A self-gravitating Bose mixture of 6 + 8 particles with masses 1 and 3

In the 3D continuum (ħ = 1), 6 bosons A of mass 1 and 8 bosons B of mass 3 attract through −g/r, with g = 1 for AA, 9 for BB and 3 for AB. Bound the lowest energy E at zero total momentum.

Final and intermediate bounds are rounded outwards (lower ones down, upper ones up). Gaps come from the printed bounds.

1. Sharing the kinetic energy. Give like pairs k = (pᵢ − pⱼ)/2, and unlike ones, with i in A, k = xpᵢ − ypⱼ, where x + y = 1. Each k is conjugate to its pair's separation, so if the kinetic energy is Σ ak², H is a sum of hydrogen atoms, each at least −g²/(4a). Let S and S′ be each species' sum of p², and ±Q its total momentum. Then Σ k² is (6S − Q²)/4 over AA, (8S′ − Q²)/4 over BB, and 8x²S + 6y²S′ + 2xyQ² over AB. Matching the kinetic energy fixes the three a. The best x below comes from a scan.
x = 1/2: (29/147)(6S − Q²)/4 + (1/147)(8S′ − Q²)/4 + (5/49)(2S + 3S′/2 + Q²/2) = S/2 + S′/6,
so E ≥ −(15·1²/(29/147) + 28·9²/(1/147) + 48·3²/(5/49))/4 ≥ −84430.
x = 3/4: (1/15)(6S − Q²)/4 + (1/15)(8S′ − Q²)/4 + (4/45)(9S/2 + 3S′/8 + 3Q²/8) = S/2 + S′/6,
so E ≥ −(15·1²/(1/15) + 28·9²/(1/15) + 48·3²/(4/45))/4 = −39105/4 ≥ −9780.
x = 5/6: (29/1587)(6S − Q²)/4 + (121/1587)(8S′ − Q²)/4 + (45/529)(50S/9 + S′/6 + 5Q²/18) = S/2 + S′/6,
so E ≥ −(15·1²/(29/1587) + 28·9²/(121/1587) + 48·3²/(45/529))/4 ≥ −8920.

2. Local energy. For ψ > 0, E is at least the least Hψ/ψ (Barta). Take a product of e^(−cr) over pairs, with c = μg and μ the reduced mass. Every 1/r cancels, each pair leaves −c²/(2μ), and each angle leaves −w cos θ, with w the product of the corner's two c over its mass. Maximize each triangle's three angles together. With unit vectors eᵢ along the opposite sides, taken round the triangle, Σ wᵢ cos θᵢ = w₁w₂w₃(Σ 1/wᵢ² − |Σ eᵢ/wᵢ|²)/2. Drop the square, unless one 1/w outweighs the other two: then the maximum is on a line, the two larger w less the smallest. Here c = 1/2 for AA, 27/2 for BB and 9/4 for AB, and the pairs leave −15·(1/4) − 28·(243/4) − 48·(27/8) = −7467/4.
20 triangles AAA: w = 1/4, 1/4, 1/4 give at most 3·(1/4)/2 = 0.375
120 triangles AAB: w = 9/8, 9/8, 27/16 give at most ((27/16)·(9/8)/(9/8) + (27/16)·(9/8)/(9/8) + (9/8)·(9/8)/(27/16))/2 ≤ 2.063
168 triangles ABB: w = 81/16, 81/8, 81/8 give at most 81/8 + 81/8 − 81/16 ≤ 15.19
56 triangles BBB: w = 243/4, 243/4, 243/4 give at most 3·(243/4)/2 ≤ 91.13
So E ≥ −7467/4 − 20·0.375 − 120·2.063 − 168·15.19 − 56·91.13 ≥ −9780.

3. Product states. Any state bounds E from above, by −V²/(4T) after the best dilation, where V is its attraction and T its kinetic energy less the centre of mass's. N particles of mass m add N(1/m − 1/30)⟨p²⟩/2 to T. Clouds from e^(−ar) and e^(−br) have ⟨1/r₁₂⟩ = ab(a² + 3ab + b²)/(a + b)³, which is 5a/8 at a = b. For e^(−ar²/2) and e^(−br²/2) it's 2√(ab/(π(a + b))). T is 2.9 of an A's ⟨p²⟩ plus 1.2 of a B's.
With A in e^(−3r) and B in e^(−10r), T = 2.9·9 + 1.2·100 = 146.1 and V = 15·5·3/8 + 252·5·10/8 + 144·3·10·(3² + 3·3·10 + 10²)/13³ ≥ 1994.4. So E ≤ −1994.4²/(4·146.1) ≤ −6800.
With A in e^(−r²/2) and B in e^(−5r²), T = 1.5·(2.9 + 1.2·10) = 22.35 and V = (2/√π)(15·√(1/2) + 252·√5 + 144·√(10/11)) ≥ 802.72. So E ≤ −802.72²/(4·22.35) ≤ −7200.

Result: −8920 ≤ E ≤ −7200. Relative to the trial state's total binding, 7200, the gaps are 1073% (shared kinetic energy at x = 1/2), 35.8% (shared kinetic energy at x = 3/4), 23.9% (shared kinetic energy at x = 5/6) and 35.8% (local energy). Alone, each species' energy is at least −N²(N − 1)mg²/16 (Hall–Post), or −45/4 − 6804 in all, so mixing gains at least 384.

Second case. 6 bosons A of mass 1 and 8 bosons B of mass 3 attract through −g/r, with g = 1 for AA, 1 for BB and 1 for AB.

1. Sharing the kinetic energy.
x = 1/2: (29/147)(6S − Q²)/4 + (1/147)(8S′ − Q²)/4 + (5/49)(2S + 3S′/2 + Q²/2) = S/2 + S′/6,
so E ≥ −(15·1²/(29/147) + 28·1²/(1/147) + 48·1²/(5/49))/4 ≥ −1165.7.
x = 3/4: (1/15)(6S − Q²)/4 + (1/15)(8S′ − Q²)/4 + (4/45)(9S/2 + 3S′/8 + 3Q²/8) = S/2 + S′/6,
so E ≥ −(15·1²/(1/15) + 28·1²/(1/15) + 48·1²/(4/45))/4 = −1185/4 ≥ −296.3.
x = 0.7: (389/4107)(6S − Q²)/4 + (241/4107)(8S′ − Q²)/4 + (125/1369)(3.92S + 0.54S′ + 0.42Q²) = S/2 + S′/6,
so E ≥ −(15·1²/(389/4107) + 28·1²/(241/4107) + 48·1²/(125/1369))/4 ≥ −290.4.

2. Local energy. Here c = 1/2 for AA, 3/2 for BB and 3/4 for AB, and the pairs leave −15·(1/4) − 28·(3/4) − 48·(3/8) = −171/4.
20 triangles AAA: w = 1/4, 1/4, 1/4 give at most 3·(1/4)/2 = 0.375
120 triangles AAB: w = 3/8, 3/8, 3/16 give at most 3/8 + 3/8 − 3/16 = 0.5625
168 triangles ABB: w = 9/16, 3/8, 3/8 give at most ((9/16)·(3/8)/(3/8) + (9/16)·(3/8)/(3/8) + (3/8)·(3/8)/(9/16))/2 = 0.6875
56 triangles BBB: w = 3/4, 3/4, 3/4 give at most 3·(3/4)/2 = 1.125
So E ≥ −171/4 − 20·0.375 − 120·0.5625 − 168·0.6875 − 56·1.125 = −1185/4 ≥ −296.3.

3. Product states. T is 2.9 of an A's ⟨p²⟩ plus 1.2 of a B's.
With A in e^(−3r) and B in e^(−5r), T = 2.9·9 + 1.2·25 = 56.1 and V = 15·5·3/8 + 28·5·5/8 + 48·3·5·(3² + 3·3·5 + 5²)/8³ ≥ 226.71. So E ≤ −226.71²/(4·56.1) ≤ −229.0.
With A in e^(−3r²/2) and B in e^(−4r²), T = 1.5·(2.9·3 + 1.2·8) = 27.45 and V = (2/√π)(15·√(3/2) + 28·√4 + 48·√(24/11)) ≥ 163.92. So E ≤ −163.92²/(4·27.45) ≤ −244.7.

Result: −290.4 ≤ E ≤ −244.7. Relative to the trial state's total binding, 244.7, the gaps are 376% (shared kinetic energy at x = 1/2), 21.1% (shared kinetic energy at x = 3/4), 18.7% (shared kinetic energy at x = 0.7) and 21.1% (local energy). Alone, each species' energy is at least −N²(N − 1)mg²/16 (Hall–Post), or −45/4 − 84 in all, so mixing gains at least 149.4.

Third case. 6 bosons A of mass 1 and 8 bosons B of mass 3 attract through −g/r, with g = 2 for AA, 1 for BB and 1 for AB.

1. Sharing the kinetic energy.
x = 1/2: (29/147)(6S − Q²)/4 + (1/147)(8S′ − Q²)/4 + (5/49)(2S + 3S′/2 + Q²/2) = S/2 + S′/6,
so E ≥ −(15·2²/(29/147) + 28·1²/(1/147) + 48·1²/(5/49))/4 ≥ −1222.7.
x = 3/4: (1/15)(6S − Q²)/4 + (1/15)(8S′ − Q²)/4 + (4/45)(9S/2 + 3S′/8 + 3Q²/8) = S/2 + S′/6,
so E ≥ −(15·2²/(1/15) + 28·1²/(1/15) + 48·1²/(4/45))/4 = −465.
x = 0.65: (1949/15987)(6S − Q²)/4 + (781/15987)(8S′ − Q²)/4 + (500/5329)(3.38S + 0.735S′ + 0.455Q²) = S/2 + S′/6,
so E ≥ −(15·2²/(1949/15987) + 28·1²/(781/15987) + 48·1²/(500/5329))/4 ≥ −394.3.

2. Local energy. Here c = 1 for AA, 3/2 for BB and 3/4 for AB, and the pairs leave −15 − 28·(3/4) − 48·(3/8) = −54.
20 triangles AAA: w = 1, 1, 1 give at most 3·1/2 = 1.5
120 triangles AAB: w = 3/4, 3/4, 3/16 give at most 3/4 + 3/4 − 3/16 ≤ 1.313
168 triangles ABB: w = 9/16, 3/8, 3/8 give at most ((9/16)·(3/8)/(3/8) + (9/16)·(3/8)/(3/8) + (3/8)·(3/8)/(9/16))/2 = 0.6875
56 triangles BBB: w = 3/4, 3/4, 3/4 give at most 3·(3/4)/2 = 1.125
So E ≥ −54 − 20·1.5 − 120·1.313 − 168·0.6875 − 56·1.125 ≥ −420.1.

3. Product states. T is 2.9 of an A's ⟨p²⟩ plus 1.2 of a B's.
With A in e^(−2r) and B in e^(−3r), T = 2.9·4 + 1.2·9 = 22.4 and V = 30·5·2/8 + 28·5·3/8 + 48·2·3·(2² + 3·2·3 + 3²)/5³ ≥ 161.42. So E ≤ −161.42²/(4·22.4) ≤ −290.8.
With A in e^(−r²/2) and B in e^(−r²), T = 1.5·(2.9 + 1.2·2) = 7.95 and V = (2/√π)(30·√(1/2) + 28·√1 + 48·√(2/3)) ≥ 99.754. So E ≤ −99.754²/(4·7.95) ≤ −312.9.

Result: −394.3 ≤ E ≤ −312.9. Relative to the trial state's total binding, 312.9, the gaps are 291% (shared kinetic energy at x = 1/2), 48.6% (shared kinetic energy at x = 3/4), 26.0% (shared kinetic energy at x = 0.65) and 34.3% (local energy). Alone, each species' energy is at least −N²(N − 1)mg²/16 (Hall–Post), or −45 − 84 in all, so mixing gains at least 183.9.